A wire network of eight cells at flux 1/12 per square

· · 1 2 · ·
3 4 1 1 5 ·
6 4 1 1 7 8
· 4 1 · · ·

Equal digits mark the unit squares of one cell, and thin wires follow the cells' outlines. With f = 1/12 flux quanta per square, bound the lowest eigenvalue λ of (−i d/ds − a)², where a is the vector potential along a wire and junctions are Kirchhoff. In a superconductor, λ sets the Little–Parks shift of Tc.

Bounds are rounded outwards (lower ones down, upper ones up). Percentages come from the printed bounds.

From the picture's lower left corner, the junctions are at A(3, 4), B(1, 3), C(2, 3), D(4, 3), E(0, 2), F(1, 2), G(4, 2), H(5, 2), I(1, 1), J(4, 1), K(5, 1), L(2, 0). A ring of length P whose flux is δ from an integer costs at least (2πδ/P)². Share out each wire's kinetic energy among rings:

cells enclosed | wires | P | flux | level | share | share×level ≥
2 | AD AD′ | 4 | 1/12 | π²/576 | 2/3 | 0.0114
3 | BE BF EF | 4 | 1/12 | π²/576 | 5/12 | 0.0071
4 | BC BF CL FI IL | 8 | 1/4 | π²/256 | 1/12 | 0.0032
5 | DG DH GH | 4 | 1/12 | π²/576 | 1/12 | 0.0014
6 | EF EI FI | 4 | 1/12 | π²/576 | 5/12 | 0.0071
8 | HK HK′ | 4 | 1/12 | π²/576 | 5/12 | 0.0071
1, 2 | AC AD CL DG GJ JL | 12 | 7/12 | 25π²/5184 | 1/6 | 0.0079
1, 5 | AC AD′ CL DH GH GJ JL | 14 | 7/12 | 25π²/7056 | 1/6 | 0.0058
1, 7 | AC AD′ CL DG GH HK JK JL | 14 | 7/12 | 25π²/7056 | 1/6 | 0.0058
3, 4 | BC BE CL EF FI IL | 10 | 1/3 | π²/225 | 1/12 | 0.0036
3, 6 | BE BF EI FI | 6 | 1/6 | π²/324 | 1/4 | 0.0076
4, 6 | BC BF CL EF EI IL | 10 | 1/3 | π²/225 | 1/12 | 0.0036
5, 7 | DG DH GJ HK JK | 6 | 1/6 | π²/324 | 1/4 | 0.0076
7, 8 | GH GJ HK′ JK | 6 | 1/6 | π²/324 | 1/4 | 0.0076
1, 2, 7 | AC AD CL DG GH HK JK JL | 14 | 2/3 | π²/441 | 1/12 | 0.0018
3, 4, 6 | BC BE CL EI IL | 10 | 5/12 | π²/144 | 1/6 | 0.0114
5, 7, 8 | DG DH GJ HK′ JK | 8 | 1/4 | π²/256 | 1/6 | 0.0064
1, 2, 3, 4, 5, 6, 7, 8 | AC AD BC BE DH EI HK′ IL JK JL | 20 | 5/4 | π²/1600 | 1/12 | 0.0005

No wire's shares may exceed 1 in all, and each wire collects share×level from every ring through it. The phase θ is for later.

wire | cells beside it | ℓ | θ = 2πf∫x dy | share used | cost per probability
AC | 1 | 2 | −π/3 | 2/3 | 0.0079 + 0.0058 + 0.0058 + 0.0018 + 0.0005 = 0.0218
AD | 2 | 2 | −2π/3 | 1 | 0.0114 + 0.0079 + 0.0018 + 0.0005 = 0.0216
AD′ | 1, 2 | 2 | −π/2 | 1 | 0.0114 + 0.0058 + 0.0058 = 0.0230
BC | 4 | 1 | 0 | 1/2 | 0.0032 + 0.0036 + 0.0036 + 0.0114 + 0.0005 = 0.0223
BE | 3 | 2 | 0 | 1 | 0.0071 + 0.0036 + 0.0076 + 0.0114 + 0.0005 = 0.0302
BF | 3, 4 | 1 | −π/6 | 5/6 | 0.0071 + 0.0032 + 0.0076 + 0.0036 = 0.0215
CL | 1, 4 | 3 | −π | 1 | 0.0032 + 0.0079 + 0.0058 + 0.0058 + 0.0036 + 0.0036 + 0.0018 + 0.0114 = 0.0431
DG | 1, 5 | 1 | −2π/3 | 11/12 | 0.0014 + 0.0079 + 0.0058 + 0.0076 + 0.0018 + 0.0064 = 0.0309
DH | 5 | 2 | −5π/6 | 3/4 | 0.0014 + 0.0058 + 0.0076 + 0.0064 + 0.0005 = 0.0217
EF | 3, 6 | 1 | 0 | 1 | 0.0071 + 0.0071 + 0.0036 + 0.0036 = 0.0214
EI | 6 | 2 | 0 | 1 | 0.0071 + 0.0076 + 0.0036 + 0.0114 + 0.0005 = 0.0302
FI | 4, 6 | 1 | −π/6 | 5/6 | 0.0032 + 0.0071 + 0.0036 + 0.0076 = 0.0215
GH | 5, 7 | 1 | 0 | 3/4 | 0.0014 + 0.0058 + 0.0058 + 0.0076 + 0.0018 = 0.0224
GJ | 1, 7 | 1 | −2π/3 | 1 | 0.0079 + 0.0058 + 0.0076 + 0.0076 + 0.0064 = 0.0353
HK | 7, 8 | 1 | −5π/6 | 11/12 | 0.0071 + 0.0058 + 0.0076 + 0.0018 = 0.0223
HK′ | 8 | 3 | −π | 11/12 | 0.0071 + 0.0076 + 0.0064 + 0.0005 = 0.0216
IL | 4 | 2 | −π/6 | 1/2 | 0.0032 + 0.0036 + 0.0036 + 0.0114 + 0.0005 = 0.0223
JK | 7 | 1 | 0 | 1 | 0.0058 + 0.0076 + 0.0076 + 0.0018 + 0.0064 + 0.0005 = 0.0297
JL | 1 | 3 | −π/2 | 2/3 | 0.0079 + 0.0058 + 0.0058 + 0.0018 + 0.0005 = 0.0218

The cheapest wire bounds the whole, so λ ≥ 0.0214, set by EF. From above, London's trial state has constant modulus. If its phase winds (1, 0, 0, 0, 0, 0, 0, 0) times around the cells, its loop currents 2πj obey Kirchhoff's equations, with lengths as resistances and winding − flux as the source:

12j₁ − 2j₂ − 3j₄ − j₅ − j₇ = 1 − 1/2
−2j₁ + 4j₂ = −1/12
4j₃ − j₄ − j₆ = −1/12
−3j₁ − j₃ + 8j₄ − j₆ = −1/4
−j₁ + 4j₅ − j₇ = −1/12
−j₃ − j₄ + 4j₆ = −1/12
−j₁ − j₅ + 4j₇ − j₈ = −1/12
−j₇ + 4j₈ = −1/12

Thus j ≈ (0.02951, −0.00608, −0.03764, −0.02959, −0.01975, −0.03764, −0.02517, −0.02713), and Σj×(right side) ≈ 0.03494. Times 4π², over the total length 32, this gives λ ≤ 0.04311. The windings (0, 0, 0, 0, 0, 0, 0, 0) give the next-lowest value, 0.1063.

Solving on each wire gives an exact count. The levels below k² number Σ⌊kℓ/π⌋ plus the negative pivots of the Hermitian matrix with diagonal Σ cot kℓ and off-diagonals −Σexp(iθ)/sin kℓ.

Here every kℓ is below π, so only the pivots count.

k | pivots, A to L | count
0.2 | 7.10, 12.2, 5.76, 8.00, 8.92, 7.42, 11.6, 9.21, 3.01, 8.22, 1.09, 0.0089 | 0
0.2001 | 7.09, 12.2, 5.76, 8.00, 8.91, 7.41, 11.6, 9.20, 3.01, 8.22, 1.09, −0.0012 | 1

The count gives 0.040000 ≤ λ ≤ 0.040041. The rings reach 53% of that upper bound, and London's exceeds it by 7.7%.

The three methods at this and other fields:

flux f | rings' bound, best shares | λ | London's bound | windings
1/16 | 0.0194 | 0.0405 to 0.0406 | 0.0464 | (1, 0, 0, 0, 0, 0, 0, 0)
1/12 | 0.0228 | 0.040000 to 0.040041 | 0.0432 | (1, 0, 0, 0, 0, 0, 0, 0)
1/8 | 0.0309 | 0.0666 to 0.0667 | 0.0764 | (1, 0, 0, 0, 0, 0, 0, 0)
3/16 | 0.0422 | 0.104 to 0.105 | 0.114 | (1, 0, 0, 1, 0, 0, 0, 0)
1/4 | 0.0421 | 0.118 to 0.119 | 0.167 | (2, 0, 0, 1, 0, 0, 0, 0)
3/8 | 0.0377 | 0.148 to 0.149 | 0.355 | (2, 0, 0, 1, 0, 1, 1, 0)
1/2 | 0.0618 | 0.174 to 0.175 | 0.419 | (3, 0, 0, 2, 1, 1, 0, 1)